TM gap above band 4 of a hexagonal photonic crystal of round rods, with plane group p3

Light in the plane of an infinite crystal obeys −∇²E = (2πν)² εE, for the field perpendicular to the plane, where ν is 1 over the vacuum wavelength. The cell is spanned by two unit vectors 120° apart. With centres in fractional coordinates, ε = 12 in a disc of radius 0.08 centred at (1/3, 2/3); ε = 12 in discs of radius 0.06 centred at (0.45, 1/3), (2/3, 7/60) and (53/60, 0.55); and ε = 2 elsewhere. Bound max ν₄(k) and min ν₅(k) over the Brillouin zone.

Bounds, including that on |k|, are rounded outwards (lower ones down, upper ones up). So are the percentages that bound gap/midgap, which come from the printed bounds on ν.

Wave vectors are listed in the reciprocal basis, so exp(2πi G·r) is periodic for integers G = (h, j), and |G|² = (4/3)[h² + hj + j²]. The discs fill f = π×0.08²/(√3/2) ≈ 0.02322 and 3×π×0.06²/(√3/2) ≈ 0.03918 of the cell. So ε has mean 2.624 and Fourier coefficients 10 × Σ f F S, where F = 2J₁(x)/x at x = 2π|G| × radius, and S is the mean of exp(−2πi G·r) over the centres. These are the first few, with each entry calculated from unrounded values:

G | G² | x | F | S | coefficient
(1, 0) | 4/3 | 0.58, 0.44 | 0.958, 0.976 | −0.5 − 0.866i, −0.236 + 0.409i | −0.202 − 0.036i
(1, 1) | 4 | 1.01, 0.75 | 0.879, 0.931 | 1, −0.166 + 0.517i | 0.144 + 0.188i
(2, 0) | 16/3 | 1.16, 0.87 | 0.841, 0.908 | −0.5 + 0.866i, 0.138 + 0.239i | −0.049 + 0.254i
(1, 2) | 28/3 | 1.54, 1.15 | 0.733, 0.843 | −0.5 + 0.866i, 0.849 + 0.008i | 0.195 + 0.150i
(2, 1) | 28/3 | 1.54, 1.15 | 0.733, 0.843 | −0.5 − 0.866i, −0.418 − 0.739i | −0.223 − 0.391i
(3, 0) | 12 | 1.74, 1.31 | 0.666, 0.801 | 1, −0.059 | 0.136
(2, 2) | 16 | 2.01, 1.51 | 0.573, 0.741 | 1, −0.386 + 0.519i | 0.021 + 0.151i

Write [g] for a function's matrix in the kept plane waves. Ritz's method, with [ε], gives upper bounds. By Cauchy–Schwarz, multiplication by a positive g is at least the operator that is [1/g]⁻¹ on those waves and 0 on the rest. Apply that to g = c − ε, with a constant c > 12. The omitted waves then decouple and see ε = c. So replacing [ε] by c − [1/g]⁻¹ gives lower bounds, so long as each omitted wave has |k + G|² ≥ cν².

Symmetry and time reversal leave 1/6 of the zone, a triangle with corners Γ = (0, 0), K′ = (2/3, −1/3) and K = (1/3, 1/3). There |k| ≤ 0.667, so c = (least omitted |G| − 0.667)²/0.83², rounded down, serves up to ν = 0.83. Where a coarse search puts the edges:

waves | next G² | c | ν₄ at K′ | ν₅ at (1/12, 1/12) | time
13 | 16/3 | 3.91 | ≤ 0.734, no lower bound | ≤ 0.756, no lower bound | 4 ms
43 | 52/3 | 17.7 | [0.617, 0.696] | [0.709, 0.744] | 12 ms
121 | 48 | 56.9 | [0.6751, 0.6823] | [0.7345, 0.7381] | 64 ms
349 | 388/3 | 166 | [0.6795, 0.6809] | [0.73662, 0.73725] | 0.97 s

With 349 waves, the symmetry points and corners have:

k | vacuum ν² | ν₄ | ν₅
Γ | 0, 4/3 (×6) | [0.637, 0.639] | [0.744, 0.746]
M = (1/2, 0) | 1/3 (×2), 1 (×2), 7/3 (×4) | [0.613, 0.615] | [0.772, 0.774]
K′ | 4/9 (×3), 16/9 (×3) | [0.679, 0.681] | [0.780, 0.782]

The quadratic form is convex in k. So on a triangle, the top Ritz value in the centre's four lowest states is greatest at a corner, and bounds ν₄ from above. Five triangles give ν₄ ≤ 0.7197:

corners | its ν there
Γ, (1/3, −1/6), (1/6, 1/6) | 0.6769, 0.6697, 0.6724
(1/6, 1/6), (1/3, −1/6), K | 0.6661, 0.7057, 0.7197
(1/3, −1/6), (1/2, 0), (1/3, 1/12) | 0.6854, 0.6173, 0.6431
(1/3, −1/6), K′, (1/2, 0) | 0.6676, 0.7067, 0.6345
(1/3, 1/12), (1/2, 0), K | 0.6402, 0.6250, 0.7166

For ν₅, take the lower-bound form, replace it by its tangent in k at the centre, and add a large penalty, of rank four, on its own four lowest states there. The least eigenvalue is then at most ν₅², and concave in k, so it's least at a corner. Five triangles give ν₅ ≥ 0.7017, as the worst cell keeps the better bound that the same test gave on a larger cell, from which it was cut:

corners | its ν there | bound kept from a larger cell
Γ, (1/3, −1/6), (1/6, 1/6) | 0.7145, 0.7166, 0.7199 | –
(1/6, 1/6), (1/3, −1/6), (1/3, 1/12) | 0.7267, 0.7144, 0.7599 | –
(1/6, 1/6), (1/3, 1/12), K | 0.7392, 0.7532, 0.7661 | –
(1/3, −1/6), (1/2, 0), K | 0.6992, 0.7690, 0.7383 | 0.7017 on (1/3, −1/6), K′, K
(1/3, −1/6), K′, (1/2, 0) | 0.7318, 0.7632, 0.7517 | –

Now bisect the worst cell repeatedly, each half keeping its parent's bound if that is better.

triangles | max ν₄ ≤ | min ν₅ ≥ | gap/midgap ≥ | time
1 + 1 | 0.7515 | 0.6574 | not proved | 0.3 s
5 + 5 | 0.7197 | 0.7017 | not proved | 1.7 s
20 + 20 | 0.6844 | 0.7296 | 6.3% | 6.9 s
80 + 80 | 0.6809 | 0.7363 | 7.8% | 32 s
80 + 240 | 0.6809 | 0.7366 | 7.8% | 89 s

So 0.6809 < ν < 0.7366 has no TM mode. Conversely ν₄ ≥ 0.6795 at K and ν₅ ≤ 0.73725 at (1/12, 1/12), which encloses both edges and limits the ratio to 8.2%. Before rounding, the cutoff's uncertainty in those two levels makes up nearly all of the enclosures' combined width. The Ritz states of ν₄ at K and ν₅ at (1/6, −1/12) hold 67% and 25% of their electric energy where ε = 12.

TE modes fill this gap: band 2 runs from below 0.397 at M = (1/2, 0) to above 0.743 at Γ.

With 151 waves and other sizes:

radius | max ν₄ | min ν₅
0.065, 0.045 | [0.743, 0.754] | [0.764, 0.771]
0.075, 0.055 | [0.695, 0.705] | [0.743, 0.749]
0.085, 0.065 | [0.653, 0.661] | [0.722, 0.728]
0.095, 0.075 | [0.615, 0.623] | [0.702, 0.708]

Raising ε anywhere lowers every frequency, so 0.705 < ν < 0.722 stays free of TM modes even if each radius errs independently by up to 0.005.